Ground state of 12 particles with the Coulomb repulsion 1/r on a prolate spheroid

12 identical classical particles lie on the spheroid ρ² + (z/1.5)² = 1 (ρ is the distance from the z axis). Each of the 66 pairs adds v = 1/r, with r the straight-line distance. Enclose the lowest energy E₀ over all configurations.

Bounds are rounded outwards (lower ones down, upper ones up). Gaps come from the printed bounds, and shares of the gap are rounded so that they add up.

The tangent in r² at r = 2.22 gives v ≥ 0.67567 − 0.0457r² (rounded outwards). All points lie in a ball of squared radius 2.25, so Σ_pairs r² ≤ 324, and E₀ ≥ 29.7. A regular 12-gon at ρ = 1 has the distances 0.518, 1, 1.414, 1.732, 1.932, 2. Unrounded, they give v = 1.932, 1.000, 0.7071, 0.5774, 0.5176, 0.5000, so E₀ ≤ 59.9.

The best of 600 numerical descents (point group C2), with its particles grouped by place on the meridian, and with distances and energies from the unrounded positions:
particles | ρ | z | azimuths φ (°) | nearest r | Σv within
1 | 0.298 | 1.432 | 123 | 0.955 | 0
2 | 0.693 | 1.08 | 0 254 | 0.95 to 0.98 | 0.904
2 | 0.92 to 0.95 | 0.48 to 0.57 | 89 176 | 1.15 to 1.2 | 0.771
2 | 0.997 | −0.11 to 0.11 | 19 299 | 1.198 | 0.769
2 | 0.92 to 0.95 | −0.57 to −0.48 | 141 229 | 1.15 to 1.2 | 0.771
2 | 0.693 | −1.08 | 63 318 | 0.95 to 0.98 | 0.904
1 | 0.298 | −1.432 | 195 | 0.955 | 0
Pairs between rows add 38.033. The total, verified and rounded up, gives E₀ ≤ 42.152.

Let K(x, x′) = Σ_m K_m(s, s′) cos m(φ − φ′), s being the place on the meridian. If each K_m is a positive semidefinite form in a few functions of s, then Σ_ij K, with i = j included, is a sum of squares. Subtracting it and sharing the one-body terms among the pairs gives E₀ ≥ 66 min [v − 2K(x, x′) + W(x) + W(x′)] with W = −K(x, x)/11. With functions adapted to the trial configuration above, a semidefinite program picks K at sampled positions, and the minimum is then bounded rigorously on small cells that cover all positions. Its dual, the relaxed optimum, is a pair distribution that no configuration need have. The table gives its (uncertified) particle count and mean z in zones cut midway between the rows above, omitting zones with under 0.01 and merging neighbours whose means nearly coincide. Gaps are relative to 12a|v′(a)| = 11.2, with a = 1.07 the median nearest distance.
functions for m = 0, 1, … | relaxed optimum | lower bound | gap | seconds
4 2 | 2.62 at 1.5, 0.01 at 1.07, 3.37 at 0.36, 3.35 at −0.36, 0.02 at −1.06, 2.63 at −1.5 | 38.94 | 29% | 6.6
5 3 2 | 1.91 at 1.34, 0.89 at 1.18, 1.5 at 0.59, 3.3 at ≈0, 1.66 at −0.57, 0.82 at −1.19, 1.92 at −1.35 | 41.320 | 7.4% | 6.9
7 5 4 2 1 | 1.14 at 1.45, 1.7 at 1.04, 2.35 at 0.55, 1.58 at ≈0, 2.42 at −0.54, 1.69 at −1.06, 1.12 at −1.45 | 42.058 | 0.84% | 8.5
10 8 6 5 4 2 1 | 1.11 at 1.42, 1.78 at 1.06, 2.18 at 0.55, 1.86 at ≈0, 2.19 at −0.56, 1.77 at −1.05, 1.11 at −1.42 | 42.109 | 0.38% | 9.8
13 11 10 8 7 6 4 3 2 | 1.1 at 1.41, 1.69 at 1.07, 2.16 at 0.59, 2.15 at −0.01, 2.16 at −0.6, 1.6 at −1.07, 1.14 at −1.41 | 42.118 | 0.30% | 15

Of the best kernel's gap of 0.034 (with shares from unrounded values), 38% is the trial's Σ_ij K, led by m = 2 (10%), m = 1 (8%), m = 3 (8%) and m = 5 (4%). Passing from sampled positions to whole cells loses 18%, and the rest is pairs above the minimum.

The number n of particles with |z| < 1.5 cos(3π/16) ≈ 1.247 is 10 in the trial and 9.43 in the best kernel's relaxed optimum. Adding up the table's zones by their means would give 9.76, but the cut runs through a zone. Once n is fixed, pairs with two, one or no particles there can have separate minima. For n = 10 a new kernel gives 45 × 0.638183 + 20 × 0.638143 + 1 × 0.638126 ≥ 42.119. One more kernel is made for n = 0 to 9 together and one for n = 11 to 12 together (40 s in all), and each n takes the best bound from any kernel, the earlier ones included:
n | E, at least
0 to 10 | 42.119
11 | 42.123
12 | 42.144
No value of n is ruled out. In all, 42.119 ≤ E₀ ≤ 42.152, a gap of 0.29% against the tangent's 111%.